Anticommuting sets for a compass model in a field on an infinite decorated chain of four sites per cell

Each site has a spin ½ with Pauli matrices X, Y, Z, and a string is a product of these. H is the sum of h over all shifts of the site numbers by multiples of 4. Enclose the ground-state energy per cell, e₀, for
  (a) h = 4Z₁Z₃ + X₁X₄ + Z₂Z₄ + Y₂Y₅ + X₃X₆ + Y₃Y₇ − X₁ − 2X₂ − X₃ − X₄
  (b) h = −Y₁Y₃ − 2X₁X₄ − Y₂Y₄ − 2X₂X₅ − 2Z₃Z₆ − X₃X₇ − X₁ − 2X₂ − 2X₃ − X₄
  (c) h = −X₁X₃ − 2Z₁Z₄ − 3X₂X₄ − 2Z₂Z₅ − 2Y₃Y₆ − 3Z₃Z₇ − Y₁ − 2Y₂ − Y₃ − Y₄

Bounds are rounded outwards (lower ones down, upper ones up). Percentages come from the rounded numbers as printed.

(a) Giving each term its own lowest eigenvalue, e₀ ≥ −14. After averaging the state over shifts, a string and its shifts have the same mean. These terms anticommute:
  Z₁Z₃ with X₁X₄, X₃X₆, Y₃Y₇, X₁, X₃
  X₁X₄ with Z₂Z₄
  Z₂Z₄ with Y₂Y₅, X₂, X₄
  Y₂Y₅ with X₂, Z₅Z₇, X₅X₈, X₅
  X₃X₆ with Y₃Y₇, Z₆Z₈, Y₆Y₉
  Y₃Y₇ with X₃, Z₅Z₇, X₇X₁₀, X₇
A sum Σ aP of mutually anticommuting strings squares to Σ a², so it is at least −√(Σ a²). Splitting the terms into such groups,
  −2X₂ + Z₂Z₄ + Y₂Y₅ ≥ −√(4 + 1 + 1) = −√6
  4Z₁Z₃ + X₃X₆ + Y₃Y₇ ≥ −√(16 + 1 + 1) = −3√2
  −X₁ − X₃ − X₄ + X₁X₄ ≥ −4 (term by term)
and e₀ ≥ −4 − 3√2 − √6 ≥ −10.6922.

Putting a = ⟨P⟩ gives Σ⟨P⟩² ≤ 1 on any such set. These inequalities can be added with weights, even where the sets overlap. The weighted sets
  2 × {Z₂Z₄, X₄}
  4 × {Z₂Z₄, Y₂Y₅, X₂}
  3 × {Y₂Y₅, Z₅Z₇, X₅}
  3 × {Z₁Z₃, X₃X₆, Y₃Y₇}
  3 × {Z₁Z₃, Y₃Y₇, X₃}
  3 × {Y₂Y₅, Z₅Z₇, X₅X₈}
add up to 12⟨Z₁Z₃⟩² + 3⟨X₁X₄⟩² + 6⟨Z₂Z₄⟩² + 10⟨Y₂Y₅⟩² + 3⟨X₃X₆⟩² + 6⟨Y₃Y₇⟩² + 3⟨X₁⟩² + 4⟨X₂⟩² + 3⟨X₃⟩² + 2⟨X₄⟩² ≤ 18. By Cauchy–Schwarz, with each squared coupling divided by its coefficient in that sum,
  ⟨h⟩² ≤ 18·(16/12 + 1/3 + 1/6 + 1/10 + 1/3 + 1/6 + 1/3 + 4/4 + 1/3 + 1/2) = 414/5,
so e₀ ≥ −9.0995.

For an upper bound, take these blocks side by side (unnormalized, with Z = 1 on ↑), repeated every four sites:
  |↓↑⟩ on sites 1 and 3, with ⟨X₁⟩ = ⟨Y₁⟩ = ⟨X₃⟩ = ⟨Y₃⟩ = 0, ⟨Z₁Z₃⟩ = −1
  3|↑↑⟩ + 4|↑↓⟩ + 4|↓↑⟩ + 3|↓↓⟩ on sites 2 and 4, with ⟨X₂⟩ = ⟨X₄⟩ = 24/25, ⟨Y₂⟩ = 0, ⟨Z₂Z₄⟩ = −7/25
A term's mean is the product of its parts' means in the blocks. This gives ⟨h⟩ = 4·(−1) − 7/25 − 2·(24/25) − 24/25 = −7.16.

Hence −9.0995 ≤ e₀ ≤ −7.16, a gap of 27% of the trial energy's depth below the spectrum's mean (at 0). A ring of 12 sites gives −7.318 (uncertified).

(b) Term by term, e₀ ≥ −15. These terms anticommute:
  Y₁Y₃ with X₁X₄, Z₃Z₆, X₃X₇, X₁, X₃
  X₁X₄ with Y₂Y₄
  Y₂Y₄ with X₂X₅, X₂, X₄
  X₂X₅ with Y₅Y₇
  Z₃Z₆ with X₃X₇, X₃, Y₆Y₈, X₆X₉, X₆
  X₃X₇ with Y₅Y₇, Z₇Z₁₀
Grouping the terms,
  −Y₁Y₃ − 2X₁X₄ ≥ −√(1 + 4) = −√5
  −2Z₃Z₆ − Y₆Y₈ − 2X₆X₉ ≥ −√(4 + 1 + 4) = −3
  −X₁ − 2X₂ − 2X₃ − X₄ − X₃X₇ ≥ −7 (term by term)
and e₀ ≥ −10 − √5 ≥ −12.2361.

The weighted sets
  2 × {Y₁Y₃, X₁}
  3 × {Y₁Y₃, X₁X₄}
  1 × {X₁X₄, Y₂Y₄}
  2 × {Y₂Y₄, X₄}
  4 × {Y₁Y₃, Z₃Z₆, X₃}
  2 × {Y₁Y₃, Z₃Z₆, X₃X₇}
  4 × {Z₃Z₆, Y₆Y₈, X₆}
  4 × {Z₃Z₆, Y₆Y₈, X₆X₉}
add up to 11⟨Y₁Y₃⟩² + 4⟨X₁X₄⟩² + 11⟨Y₂Y₄⟩² + 4⟨X₂X₅⟩² + 14⟨Z₃Z₆⟩² + 2⟨X₃X₇⟩² + 2⟨X₁⟩² + 4⟨X₂⟩² + 4⟨X₃⟩² + 2⟨X₄⟩² ≤ 22. By Cauchy–Schwarz,
  ⟨h⟩² ≤ 22·(1/11 + 4/4 + 1/11 + 4/4 + 4/14 + 1/2 + 1/2 + 4/4 + 4/4 + 1/2) = 919/7,
so e₀ ≥ −11.4580.

For an upper bound, take these blocks side by side, repeated every four sites:
  |↑↑⟩ + |↑↓⟩ + |↓↑⟩ + |↓↓⟩ on sites 1 and 4, with ⟨X₁⟩ = ⟨X₄⟩ = ⟨X₁X₄⟩ = 1, ⟨Y₁⟩ = ⟨Y₄⟩ = 0
  4|↑↑⟩ + 3|↑↓⟩ + 3|↓↑⟩ + 4|↓↓⟩ on sites 3 and 6, with ⟨X₃⟩ = ⟨X₆⟩ = 24/25, ⟨Y₃⟩ = ⟨Y₆⟩ = 0, ⟨Z₃Z₆⟩ = 7/25
This gives ⟨h⟩ = −2 − 2·(24/25) − 2·(7/25) − (24/25)·(24/25) − 1 − 2·(24/25) − 2·(24/25) − 1 = −11.2416.

Hence −11.4580 ≤ e₀ ≤ −11.2416, a gap of 1.9% of the trial energy's depth below the spectrum's mean (at 0). A ring of 12 sites gives −11.371.

(c) Term by term, e₀ ≥ −18. These terms anticommute:
  X₁X₃ with Z₁Z₄, Y₃Y₆, Z₃Z₇, Y₁, Y₃
  Z₁Z₄ with X₂X₄, Y₁, Y₄
  X₂X₄ with Z₂Z₅, Y₂, Y₄
  Z₂Z₅ with Y₂, X₅X₇, Y₅
  Y₃Y₆ with Z₃Z₇, X₆X₈, Z₆Z₉
  Z₃Z₇ with Y₃, X₅X₇, Y₇Y₁₀, Y₇
Grouping the terms,
  −2Y₂ − 3X₂X₄ − 2Z₂Z₅ ≥ −√(4 + 9 + 4) = −√17
  −X₁X₃ − 2Y₃Y₆ − 3Z₃Z₇ ≥ −√(1 + 4 + 9) = −√14
  −2Z₁Z₄ − Y₄ ≥ −√(4 + 1) = −√5
  −Y₁ − Y₃ ≥ −2 (term by term)
and e₀ ≥ −2 − √5 − √14 − √17 ≥ −12.1009.

The weighted sets
  3 × {X₁X₃, Z₁Z₄, Y₁}
  4 × {Z₁Z₄, X₂X₄, Y₄}
  7 × {X₂X₄, Z₂Z₅, Y₂}
  6 × {X₁X₃, Y₃Y₆, Z₃Z₇}
  3 × {X₁X₃, Z₃Z₇, Y₃}
  1 × {Y₃Y₆, X₆X₈, Z₆Z₉}
add up to 12⟨X₁X₃⟩² + 7⟨Z₁Z₄⟩² + 12⟨X₂X₄⟩² + 8⟨Z₂Z₅⟩² + 7⟨Y₃Y₆⟩² + 9⟨Z₃Z₇⟩² + 3⟨Y₁⟩² + 7⟨Y₂⟩² + 3⟨Y₃⟩² + 4⟨Y₄⟩² ≤ 24. By Cauchy–Schwarz,
  ⟨h⟩² ≤ 24·(1/12 + 4/7 + 9/12 + 4/8 + 4/7 + 9/9 + 1/3 + 4/7 + 1/3 + 1/4) = 834/7,
so e₀ ≥ −10.9153.

For an upper bound, take these blocks side by side, repeated every four sites:
  −i|↑⟩ + 5|↓⟩ on site 1, with ⟨X₁⟩ = 0, ⟨Y₁⟩ = 5/13, ⟨Z₁⟩ = −12/13
  |↑↑↑⟩ − 3i|↑↑↓⟩ − 2i|↑↓↑⟩ + 5|↑↓↓⟩ + |↓↑↓⟩ + i|↓↓↓⟩ on sites 3, 6 and 8, with ⟨X₃⟩ = 0, ⟨Y₃⟩ = ⟨Y₃Y₆⟩ = 16/41, ⟨Z₃⟩ = 37/41, ⟨Y₆⟩ = 28/41, ⟨Z₆⟩ = −19/41, ⟨Y₈⟩ = 14/41, ⟨Z₈⟩ = −31/41, ⟨X₆X₈⟩ = 22/41
This gives ⟨h⟩ = −2·(−12/13)·(−31/41) − 3·(22/41) − 2·(−19/41)·(−12/13) − 2·(16/41) − 3·(37/41)·(37/41) − 5/13 − 2·(28/41) − 16/41 − 14/41 ≤ −9.5670.

Hence −10.9153 ≤ e₀ ≤ −9.5670, a gap of 14% of the trial energy's depth below the spectrum's mean (at 0). A ring of 12 sites gives −10.160.